Intermediate Hamiltonians for a Coulomb potential with delayed screening in two dimensions

In the continuum in two dimensions, H = −½∇² + V(r) in atomic units, with V(r) = −(1/r + 0.1)e^(−0.1r). Bound the lowest level E with |m| = 1 and with |m| = 2, by splitting off a solvable Coulomb Hamiltonian H₀ and projecting the rest on N functions. Errors, in brackets, are relative to the binding energy.

Bounds are rounded outwards (lower ones down, upper ones up), and the Sturmians' κ and Z in the safe direction. Errors come from the printed numbers.

Write H = H₀ + W with W > 0. By Cauchy–Schwarz, W ≥ Σ|i⟩(B⁻¹)ᵢⱼ⟨j| for any N functions, where Bᵢⱼ = ⟨i|1/W|j⟩. Bazley takes H₀'s lowest eigenstates, so the levels are bounded below by those of an N×N matrix, but capped at the first level of H₀ that is left out. Ritz's upper bound uses ⟨i|W|j⟩ in place of B⁻¹. Integrals and eigenvalues are enclosed in interval arithmetic, and errors are measured from the middle of a validated node count's interval. The tables give that matrix's lowest eigenvalue, the cap, and the resulting bounds.

For |m| = 1, −0.210520999 < E < −0.210520998, and the next level is between −0.056547 and −0.056546. The base potential −1.05/r leaves W = 1.05/r + (−1/r − 0.1)e^(−0.1r). H₀'s levels begin −0.245, −0.0882 and −0.045, and its first two reduced radial functions are r^(3/2) e^(−7r/10) and (1 − 7r/25)r^(3/2) e^(−21r/50). In the first, ⟨1/W⟩ ≈ 30.7643, whose inverse 0.0325052 replaces ⟨W⟩ = 11711/337500 ≈ 0.0346993. For N = 2, with normalized functions, B ≈ [[30.7643, −1.71342], [−1.71342, 32.1310]] and B⁻¹ ≈ [[0.0326020, 0.00173854], [0.00173854, 0.0312153]].
N | matrix's lowest | cap | lower | Ritz | lower, next level
1 | −0.21249 | −0.0882 | −0.2125 (0.94%) | −0.21030 (0.10%) | −0.0882 (56%)
2 | −0.21242 | −0.045 | −0.2125 (0.94%) | −0.21034 (0.086%) | −0.05697 (0.75%)
3 | −0.21238 | −49/1800 | −0.2124 (0.89%) | −0.21035 (0.081%) | −0.05697 (0.75%)
4 | −0.21237 | −441/24200 | −0.2124 (0.89%) | −0.21036 (0.076%) | −0.05697 (0.75%)
6 | −0.21236 | −0.0098 | −0.2124 (0.89%) | −0.21036 (0.076%) | −0.05697 (0.75%)

Bound Coulomb states are not complete, but the Sturmians Sₙ, which are r^(3/2) e^(−κr) times Laguerre polynomials orthonormal in the weight 1/r, are. With a base −Z/r, they make H₀ + ½κ² diagonal, with entries κ(n + 1.5) − Z for n = 0, 1, …. Projecting W on Sₙ/r then proves E ≥ −½κ² if that diagonal plus B⁻¹ is positive, and no omitted entry is negative. Any Z ≥ 1 keeps W positive, and Z is taken about as large as the omitted entries allow. The Ritz column uses its own κ, at which −½κ² is its result. For N = 1, κ = 0.648892 and Z = 1.62 give the entries −0.646662 and 0.00223, and B⁻¹ ≈ 0.6466633 lifts the first to 1.3×10⁻⁶. For N = 2, κ = 0.6488789 and Z = 2.2 give the entries −1.22668165, −0.57780275 and 0.07107615. Then B ≈ [[0.814861303, 0.0180553692], [0.0180553692, 0.788687161]], and the sum [[0.001143879, −0.02810854], [−0.02810854, 0.6907706]] has determinant 6.8×10⁻⁸.
N | κ | Z | lower | Sturmian Ritz | time
1 | 0.648892 | 1.62 | −0.2105305 (0.0045%) | −0.20998 (0.26%) | 50 ms
2 | 0.6488789 | 2.2 | −0.21052192 (0.00044%) | −0.2105145 (0.0031%) | 0.1 s
From below, one Sturmian beats the best result with six bound states.

For |m| = 2, −0.058488250 < E < −0.058488249, and the next level is between −0.0132875 and −0.0132874. With the base −1.05/r, H₀'s levels begin −0.0882, −0.045 and −49/1800, and its first two reduced radial functions are r^(5/2) e^(−21r/50) and (1 − 3r/25)r^(5/2) e^(−3r/10). In the first, ⟨1/W⟩ ≈ 33.7256, whose inverse 0.0296511 replaces ⟨W⟩ ≈ 0.0297436. For N = 2, with normalized functions, B ≈ [[33.72556, 1.056675], [1.056675, 31.60496]] and B⁻¹ ≈ [[0.0296822, −0.000992390], [−0.000992390, 0.0316738]].
N | matrix's lowest | cap | lower | Ritz | lower, next level
1 | −0.0585489 | −0.045 | −0.058549 (0.10%) | −0.058456 (0.055%) | −0.0450 (239%)
2 | −0.0585396 | −49/1800 | −0.058540 (0.088%) | −0.058476 (0.021%) | −0.0273 (105%)
3 | −0.0585351 | −441/24200 | −0.058536 (0.082%) | −0.0584810 (0.012%) | −0.0183 (38%)
4 | −0.0585331 | −441/33800 | −0.058534 (0.078%) | −0.0584825 (0.0098%) | −0.013314 (0.20%)
6 | −0.0585315 | −441/57800 | −0.058532 (0.075%) | −0.0584836 (0.0079%) | −0.013314 (0.20%)

With Sturmians, the entries are κ(n + 2.5) − Z. For N = 1, κ = 0.34288 and Z = 1.19 give the entries −0.3328 and 0.01008, and B⁻¹ ≈ 0.332803 lifts the first to 3.0×10⁻⁶. For N = 2, κ = 0.342033 and Z = 1.53 give the entries −0.6749175, −0.3328845 and 0.0091485. Then B ≈ [[1.45647565, 0.205855102], [0.205855102, 1.32126631]], and the sum [[0.02713094, −0.1093801], [−0.1093801, 0.4410068]] has determinant 9.2×10⁻⁷.
N | κ | Z | lower | Sturmian Ritz | time
1 | 0.34288 | 1.19 | −0.05879 (0.52%) | −0.0531 (9.2%) | 70 ms
2 | 0.342033 | 1.53 | −0.0584933 (0.0086%) | −0.05824 (0.42%) | 0.1 s
3 | 0.3420204 | 1.88 | −0.05848898 (0.0012%) | −0.0584853 (0.0050%) | 0.3 s
4 | 0.34201879 | 2.2 | −0.05848843 (0.00031%) | −0.0584867 (0.0026%) | 0.4 s
From below, two Sturmians beat the best result with six bound states.